Shooting with a truncated series for a quadratic-plus-quartic potential in three dimensions

(a) A particle in three dimensions has H = −∇² + V with V = 9r⁴ + r²/2 (ħ²/2m = 1). E₀ is its lowest energy. Enclose E₀ with a few terms of a Taylor series.
(b) As in (a), with V = 9r⁴ + r².
(c) As in (a), with V = 9r⁴ + 4r².

(a) The ground state has no node, so work among radial states. Here ∇²ψ = ψ″ + 2ψ′/r, with weight r².

Solve (H − E)Pφ = 0 by a series P = Σcₙrⁿ with c₀ = 1, and cut it off, leaving (H − E)Pφ = Rφ. If P > 0 and R ≥ 0, Barta's inequality gives E₀ ≥ E. If R ≤ 0 up to a first zero of P, then Pφ cut off there is a trial state, and E₀ ≤ E.

With E = 7 and φ = e^(−9r²/4), n(n + 1)cₙ = (9n − 23/2)cₙ₋₂ − (79/4)cₙ₋₄ + 9cₙ₋₆. So c₂ = (13/2)/6 = 13/12 and c₄ = (637/24 − 79/4)/20 = 163/480. Stopping there,
  P = 163r⁴/480 + 13r²/12 + 1 > 0
  R = 489r⁸/160 + 5843r⁶/1920 + 391r⁴/192 ≥ 0
so E₀ ≥ 7.

With E = 42/5 and φ = e^(−7r²/4), n(n + 1)cₙ = (7n − 119/10)cₙ₋₂ − (47/4)cₙ₋₄ + 9cₙ₋₆. So c₂ = (21/10)/6 = 7/20 and c₄ = (1127/200 − 47/4)/20 = −1223/4000. Stopping there,
  P(2) = 1 + 7/5 − 1223/250 < 0
  −R = 11007r⁸/4000 − 107881r⁶/16000 + 172623r⁴/40000 = (11007/4000)r⁴(r² − 5/4)² + 2189r⁶/16000 + 5109r⁴/320000 ≥ 0 up to r = 2
so E₀ ≤ 42/5 = 8.4.

So 7.00 ≤ E₀ ≤ 8.40, a gap of 17% of the zero-point energy. Numerically (uncertified) E₀ ≈ 8.119. On the same scale the lower bound misses it by 14%, and the upper by 3.5%.

(b) With E = 15/2 and φ = e^(−r²), n(n + 1)cₙ = (4n − 19/2)cₙ₋₂ − 3cₙ₋₄ + 9cₙ₋₆. So c₂ = (−3/2)/6 = −1/4, c₄ = (−13/8 − 3)/20 = −37/160 and c₆ = (−1073/320 + 3/4 + 9)/42 = 2047/13440. Stopping there,
  P = 2047r⁶/13440 − 37r⁴/160 − r²/4 + 1 = (r² − 2)²(2047r²/13440 + 1/4) + 43r⁴/336 + 473r²/3360 > 0
  R = 6141r¹⁰/4480 − 11371r⁸/4480 + 16761r⁶/8960 = (6141/4480)r⁶(r² − 1)² + 911r⁸/4480 + 4479r⁶/8960 ≥ 0
so E₀ ≥ 15/2 = 7.5.

With E = 8 and φ = e^(−3r²/2), n(n + 1)cₙ = (6n − 11)cₙ₋₂ − 8cₙ₋₄ + 9cₙ₋₆. So c₂ = 1/6, c₄ = (13/6 − 8)/20 = −7/24, c₆ = (−175/24 − 4/3 + 9)/42 = 1/112 and c₈ = (37/112 + 7/3 + 3/2)/72 = 1399/24192. Stopping there,
  P = 1399r⁸/24192 + r⁶/112 − 7r⁴/24 + r²/6 + 1 = (r² − 2)²(1399r⁴/24192 + 1453r²/6048 + 1/4) + 379r⁴/2016 + 311r²/1512 > 0
  R = 1399r¹²/2688 − 289r¹⁰/756 + 3319r⁸/24192 = (1399/2688)r⁸(r² − 1/2)² + 3343r¹⁰/24192 + 685r⁸/96768 ≥ 0
so E₀ ≥ 8.

With E = 17/2 and φ = e^(−9r²/4), n(n + 1)cₙ = (9n − 13)cₙ₋₂ − (77/4)cₙ₋₄ + 9cₙ₋₆. So c₂ = 5/6, c₄ = (115/6 − 77/4)/20 = −1/240 and c₆ = (−41/240 − 385/24 + 9)/42 = −577/3360. Stopping there,
  P(2) = 1 + 10/3 − 1/15 − 1154/105 < 0
  −R = 1731r¹⁰/1120 − 1255r⁸/384 + 17147r⁶/6720 = (1731/1120)r⁶(r² − 1)² + r⁶(6761/6720 − 2381r²/13440) ≥ 0 up to r = 2
so E₀ ≤ 17/2 = 8.5.

So 8.00 ≤ E₀ ≤ 8.50, a gap of 6.0% of the zero-point energy. Numerically (uncertified) E₀ ≈ 8.331. On the same scale the lower bounds 7.50 and 8.00 miss it by 10% and 4.0%, and the upper by 2.0%.

(c) With E = 9 and φ = e^(−3r²/2), n(n + 1)cₙ = (6n − 12)cₙ₋₂ − 5cₙ₋₄ + 9cₙ₋₆. So c₂ = 0/6 = 0, c₄ = (−5)/20 = −1/4 and c₆ = (−6 + 9)/42 = 1/14. Stopping there,
  P = r⁶/14 − r⁴/4 + 1 = (r² − 3)²(r²/14 + 1/9) + 17r⁴/252 + r²/42 > 0
  R = 9r¹⁰/14 − 73r⁸/28 + 107r⁶/28 = (9/14)r⁶(r² − 73/36)² + 2375r⁶/2016 ≥ 0
so E₀ ≥ 9.

With E = 39/4 and φ = e^(−7r²/4), n(n + 1)cₙ = (7n − 53/4)cₙ₋₂ − (33/4)cₙ₋₄ + 9cₙ₋₆. So c₂ = (3/4)/6 = 1/8 and c₄ = (59/32 − 33/4)/20 = −41/128. Stopping there,
  P(2) = 1 + 1/2 − 41/8 < 0
  −R = 369r⁸/128 − 1929r⁶/512 + 635r⁴/512 = (369/128)r⁴(r² − 643/984)² + 3111r⁴/335872 ≥ 0 up to r = 2
so E₀ ≤ 39/4 = 9.75.

So 9.00 ≤ E₀ ≤ 9.75, a gap of 7.9% of the zero-point energy. Numerically (uncertified) E₀ ≈ 9.544. On the same scale the lower bound misses it by 5.7%, and the upper by 2.2%.